Barta's bound for the Heisenberg model on a 20-site fragment of the honeycomb lattice

For 20 spins 1/2, H = Σ Sᵢ·Sⱼ over 23 bonds: 1–4, 2–3, 2–5, 3–6, 4–5, 4–9, 5–10, 6–7, 6–11, 7–12, 8–9, 9–14, 10–11, 10–15, 11–16, 12–13, 12–17, 14–15, 15–18, 16–17, 16–19, 17–20, 18–19. Bound the lowest energy E with total Sᶻ = 0, and the step from E to the lowest energy with Sᶻ = 1.

Bounds are rounded outwards (lower ones down, upper ones up) unless marked “about”. Errors and the step's range come from the printed bounds.

Rotating the sublattice {1,3,5,7,9,11,13,15,17,19} by π about z (Marshall) makes every exchange element −1/2, so E ≥ min Hψ/ψ for any ψ > 0 on the 184,756 configurations with 10 spins down. By Lieb–Mattis the ground state has spin (10 − 10)/2 = 0, so E is its energy. If a counts antiparallel bonds, ψ = 1 has Hψ/ψ = 5.75 − a. As a is at most 23 and averages 23×2×10×10/(20×19) = 230/19, −17.25 ≤ E ≤ −6.355.

Take ψ = tᵃ with t = 1.34. Exchanging an antiparallel bond's spins adds −½t^(the change in a) to the diagonal energy. The worst configuration at each a:
a | configurations | down spins of the worst | Hψ/ψ
23 | 2 | {1,3,5,7,9,11,13,15,17,19} | −5.75 − ½(6t⁻² + 8t⁻³ + 9t⁻⁴) ≥ −10.479
21 | 24 | {2,4,6,8,10,12,14,16,17,18} | −4.75 − ½(t² + 1 + 2t⁻¹ + 5t⁻² + 6t⁻³ + 6t⁻⁴) ≥ −10.464
20 | 100 | {1,3,5,7,8,11,13,14,17,18} | −4.25 − ½(3 + 3t⁻¹ + 8t⁻² + 4t⁻³ + 2t⁻⁴) ≥ −10.239
19 | 354 | {1,3,5,7,9,10,13,15,17,19} | −3.75 − ½(t⁴ + 6t⁻¹ + 8t⁻² + 2t⁻³ + 2t⁻⁴) ≥ −10.555
18 | 1282 | {3,4,5,7,8,13,14,16,17,18} | −3.25 − ½(2t² + 2 + 6t⁻¹ + 6t⁻² + 2t⁻³) ≥ −10.371
17 | 3516 | {1,3,5,7,9,10,12,15,17,19} | −2.75 − ½(t⁴ + t² + t + 2 + 5t⁻¹ + 5t⁻² + t⁻³ + t⁻⁴) ≥ −10.551
16 | 7874 | {1,3,5,7,8,10,12,14,17,19} | −2.25 − ½(2t² + t + 7 + 5t⁻¹ + t⁻²) ≥ −10.360
15 | 15,196 | {1,3,5,7,8,10,12,15,17,19} | −1.75 − ½(t⁴ + 2t² + 2t + 4 + 4t⁻¹ + 2t⁻²) ≥ −10.548
14 | 22,862 | {2,4,5,7,8,12,14,16,17,18} | −1.25 − ½(t⁴ + t³ + 4t² + 1 + 3t⁻¹ + 3t⁻² + t⁻³) ≥ −10.319
13 | 28,960 | {1,3,5,7,8,10,12,15,17,18} | −0.75 − ½(t⁴ + t³ + 4t² + t + 3 + 2t⁻¹ + t⁻²) ≥ −10.352
12 | 30,578 | {2,4,5,7,8,12,14,16,17,19} | −0.25 − ½(2t⁴ + t³ + 4t² + t + 1 + 2t⁻² + t⁻³) ≥ −10.204
11 | 27,968 | {1,2,5,7,8,10,12,15,17,18} | 0.25 − ½(t⁴ + 2t³ + 6t² + 2) ≥ −10.155
10 | 21,414 | {2,4,5,7,9,12,14,16,17,19} | 0.75 − ½(2t⁴ + 2t³ + 6t²) ≥ −10.268
9 | 13,580 | {1,3,4,6,9,11,13,14,16,19} | 1.25 − ½(3t⁴ + 2t³ + 4t²) ≥ −9.584
8 | 7110 | {2,3,6,8,9,11,13,14,16,19} | 1.75 − ½(3t⁴ + 3t³ + 2t²) ≥ −8.492
7 | 2810 | {1,4,5,7,10,12,13,15,18,19} | 2.25 − ½(3t⁴ + 4t³) ≥ −7.399
6 | 842 | {6…15} | 2.75 − ½(4t⁴ + 2t³) ≥ −6.105
5 | 248 | {2,3,5,6,7,8,10,11,12,13} | 3.25 − ½(4t⁴ + t²) ≥ −4.097
4 | 30 | {1…6,8,9,10,11} | 3.75 − ½(2t⁴ + 2t³) ≥ −1.881
3 | 6 | {1…5,8,9,10,14,15} | 4.25 − ½(t⁴ + 2t³) ≥ 0.231
So E ≥ −10.555. Raising t worsens the row a = 17, and lowering it a = 19. Numerically, those values of a hold 17% and 12% of the true state's weight.

For comparison, H is the sum of the stars of 1, 2 and 3 bonds around {1,3,5,7,9,11,13,15,17,19}, with the minima −(1 + 2)/4, −(2 + 2)/4 and −(3 + 2)/4, so E ≥ −2×0.75 − 3×1 − 5×1.25 = −10.75.

The eigenvector certifies −9.28700 ≤ E ≤ −9.28699. Barta's and Rayleigh's bounds, each optimized, with parameters counted after symmetry and errors relative to that upper end:
  tᵃ (1 parameter, 0.3 s): −10.553 (14%) and −8.787 (5.4%)
  a factor per bond (12 parameters, 0.7 s): −10.158 (9.4%) and −8.993 (3.2%)
  + pairs at distance 2 (30 parameters, 2 s): −10.022 (7.9%) and −9.085 (2.2%)
  + all pairs (90 parameters, 16 s): −9.689 (4.3%) and −9.216 (0.76%)
Rayleigh's best t is about 1.553, and at its unrounded value Barta's bound is about −16.1.

With 9 spins down, such functions give [−9.587, −9.022]. So by them alone the singlet–triplet gap lies between −9.587 + 9.216 = −0.371 and −9.022 + 9.689 = 0.667, which doesn't even show its sign. That sector's eigenvector certifies [−9.09788, −9.09787], and the two eigenvectors narrow the difference to [0.18911, 0.18913].